Four electrons in a row of four wells, in one dimension

Four electrons (ħ = m = 1) move in the continuum on the whole line, in the potential v(x) = −6.5 exp(−(x + 3)²/0.5625) − 7 exp(−(x + 1)²/0.5625) − 6 exp(−(x − 1)²/0.5625) − 6 exp(−(x − 3)²/0.5625). They have the softened Coulomb repulsion w(r) = 2/√(r² + 1). E is the lowest singlet, and E′ the lowest triplet.

Bounds, including those on v, orbital energies and Onsager's cost, are rounded outwards (lower ones down, upper ones up). Gaps and the percentage recovered come from the printed numbers.

Cutting the line at ±7 with Neumann conditions can only lower E, and v ≥ −0.001 outside. With one, two, three or four electrons out there, their repulsion dropped and the rest bounded as below, the energy is at least −11.856 − 0.001 = −11.857, −8.643 − 2 × 0.001 = −8.645, −4.980 − 3 × 0.001 = −4.983 or −4 × 0.001 = −0.004. So a lower bound for |x| < 7 holds on the whole line, up to −11.857.

Inside the cuts, orbitals 1 to 4 have energies of at least −4.980, −4.468, −4.233, −3.968. Dropping w gives E ≥ −2 × 4.980 − 2 × 4.468 = −18.896.

Onsager: w is positive definite, so the four electrons with countercharges 1.1, 1.1, 0.6 and 1.1 at −3, −1, 1 and 3 have energy ≥ 0, self-terms included. In place of their repulsion, v gains 1.1w(|x + 3|) + 1.1w(|x + 1|) + 0.6w(|x − 1|) + 1.1w(|x − 3|), at a cost of ½(4 + 1.1² + 1.1² + 0.6² + 1.1²)w(0) + 2.53w(2) + 1.87w(4) + 1.21w(6) ≤ 11.558. The new levels inside the cuts give E ≥ −2 × 0.899 − 2 × 0.705 − 11.558 = −14.766, recovering 80% of w's effect (about 5.15).

A preliminary trial state gives E ≤ −13.74. Bazley's inequality w ≥ P[P(w + c)⁻¹P]⁻¹P − c holds for any projection P and shift c > 0. If P keeps the orbital products with energy under the cutoff −13.74 + 6c, all others stay at or above −13.74, and a finite matrix gives the bound. Projected singly, the pairs in the orbitals (1,1,2,2), even or odd under exchange, would trade means for harmonic means:
pair | number | ⟨w⟩ | 1/⟨1/(w + 0.1)⟩ − 0.1
(1,1) even | 1 | 1.686 | 1.587
(1,2) odd | 3 | 1.020 − 0.090 ≈ 0.930 | 0.882
(1,2) even | 1 | 1.020 + 0.090 ≈ 1.110 | 0.996
(2,2) even | 1 | 1.660 | 1.485
First order is about −18.896 + 1.686 + 3 × 0.930 + 1.110 + 1.660 ≈ −11.650. The cutoff −13.14 keeps 119 singlets and gives −13.761. The best trial state's main configurations in the first eight orbitals have these uncertified weights.
orbitals | energy | in that matrix's lowest state | in the best trial state
(1,2,3,3) | −4.980 − 4.468 − 2 × 4.233 = −17.914 | 0.2635 | 0.2724
(1,1,2,3) | −2 × 4.980 − 4.468 − 4.233 = −18.661 | 0.2683 | 0.2599
(1,1,2,4) | −2 × 4.980 − 4.468 − 3.968 = −18.396 | 0.2142 | 0.2070
(1,2,3,4) | −4.980 − 4.468 − 4.233 − 3.968 = −17.649 | 0.1155 | 0.1158
(1,2,4,4) | −4.980 − 4.468 − 2 × 3.968 = −17.384 | 0.0540 | 0.0571
(1,1,3,3) | −2 × 4.980 − 2 × 4.233 = −18.426 | 0.0434 | 0.0454
(1,1,4,4) | −2 × 4.980 − 2 × 3.968 = −17.896 | 0.0083 | 0.0090
all others | – | 0.0328 | 0.0334

Rayleigh–Ritz with walls at ±7 gives upper bounds, and gaps are relative to w's effect, 5.15.
c | cutoff | Neumann states | lower | upper | gap | time
0.1 | −13.14 | 119 | −13.761 | −13.747 | 0.27% | 60 ms
0.5 | −10.74 | 315 | −13.7518 | −13.7491 | 0.052% | 0.12 s
1 | −7.74 | 907 | −13.75004 | −13.74947 | 0.011% | 0.53 s
With fewer states, Neumann cuts at ±4 give −14.024 inside and −13.179 outside, and walls there give −13.499. Neumann cuts at ±5 give −13.753 inside and −11.863 outside, and walls there give −13.747. Altogether −13.75004 ≤ E ≤ −13.74947.

The same method encloses the other states.
state | bound without w (inside the cuts) | main orbitals and weight | lower | upper | minus E
lowest triplet | −18.661 | (1,1,2,3), 31% | −13.72993 | −13.72931 | [0.01954, 0.02073]
lowest quintet | −17.649 | (1,2,3,4), 99% | −13.528778 | −13.528767 | [0.220692, 0.221273]
The ratio of the quintet's excitation energy to the triplet's lies in [10.64, 11.33].

Other repulsions give:
w | E | E′ − E
0.2/√(r² + 1) | [−18.18106, −18.18098] | [0.06728, 0.06757]
0.5/√(r² + 1) | [−17.33626, −17.33565] | [0.00449, 0.00572]
1/√(r² + 1) | [−16.08452, −16.08354] | [0.00247, 0.00445]
3/√(r² + 1) | [−11.6335, −11.6324] | [0.0285, 0.0316]